The band edge of a layered potential

(a) A particle on the line has H = −d²/dx² + V (ħ²/2m = 1). V is periodic, and each period has layers of widths w = (1, 1/2, 1/4) and heights h = (0, 2, 1). Enclose the bottom E₀ of the spectrum.
(b) As in (a), with h = (0, 4, 1).

Bounds are rounded outwards (lower ones down, upper ones up), the free gap is rounded down, and the rank-one test's sum is rounded up. Percentages come from the rounded numbers as printed.

(a) The bottom belongs to a periodic function, and H ≥ V + W′ − W² for any W. The mean of V is μ = (1 + 1/4)/(7/4) = 5/7, an upper bound. With W′ = μ − V, W passes the interfaces at 0, 5/7, 1/14, 0 plus a constant, so centring it gives E₀ ≥ 5/7 − (5/14)² = 115/196 > 0.58673.

On one period −d²/dx² ≥ Δ(1 − |1⟩⟨1|), with Δ ≤ 4π²/(Σw)², the free gap, and |1⟩ the normalized constant. By Cauchy–Schwarz, H ≥ E if E < Δ and Σw/(h + Δ − E) ≤ Σw/Δ. Here 64π²/49 > 25/2 = Δ, and E = 327/500 passes the rank-one test: 500/5923 + 250/6923 + 125/6423 ≤ 0.13999 ≤ 7/50. So E₀ ≥ 327/500 = 0.654.

For an upper bound let g be periodic with mean zero and g″ = V − μ, so that ∫Vg = −∫g′². At depth t in each layer, the first-order correction is
  g = 1/224 + 9t/28 − 5t²/14: ∫g′² = 103/2352, ∫g² = 443/150528
  g = −1/32 − 11t/28 + 9t²/14: ∫g′² = 31/1568, ∫g² = 4523/1505280
  g = −15/224 + t/4 + t²/7: ∫g′² = 193/9408, ∫g² = 23/61440
In all ∫g′² = 113/1344, ∫g² = 2719/430080 and ∫(V − μ)g² = 703/376320. So 1 + g gives E₀ ≤ 5/7 + (−113/1344 + 703/376320)/(7/4 + 2719/430080) < 0.66748.

So 0.65400 ≤ E₀ ≤ 0.66748, a gap of 29% of the depth below V's mean (0.0469). Numerically (uncertified) E₀ ≈ 0.667434. On the same scale the lower bounds 0.58673 and 0.65400 miss it by 172% and 29%, and the upper bounds 0.71429 and 0.66748 by 100% and 0.098%.

(b) The mean of V is μ = (2 + 1/4)/(7/4) = 9/7, an upper bound. With W′ = μ − V, W passes the interfaces at 0, 9/7, −1/14, 0 plus a constant, so centring it gives E₀ ≥ 9/7 − (19/28)² = 647/784 > 0.8252.

Here 64π²/49 > 25/2 = Δ, and E = 17/16 passes the rank-one test: 16/183 + 8/247 + 4/199 ≤ 0.139921 ≤ 7/50. So E₀ ≥ 17/16 = 1.0625.

At depth t in each layer, the first-order correction is
  g = 1/32 + 15t/28 − 9t²/14: ∫g′² = 117/784, ∫g² = 2621/250880
  g = −17/224 − 3t/4 + 19t²/14: ∫g′² = 373/4704, ∫g² = 2509/215040
  g = −25/224 + 17t/28 − t²/7: ∫g′² = 769/9408, ∫g² = 2407/3010560
In all ∫g′² = 139/448, ∫g² = 657/28672 and ∫(V − μ)g² = 2259/125440. So 1 + g gives E₀ ≤ 9/7 + (−139/448 + 2259/125440)/(7/4 + 657/28672) < 1.1209.

So 1.0625 ≤ E₀ ≤ 1.1209, a gap of 35% of the depth below V's mean (0.166). Numerically (uncertified) E₀ ≈ 1.11992. On the same scale the lower bounds 0.8252 and 1.0625 miss it by 178% and 35%, and the upper bounds 1.2858 and 1.1209 by 100% and 0.59%.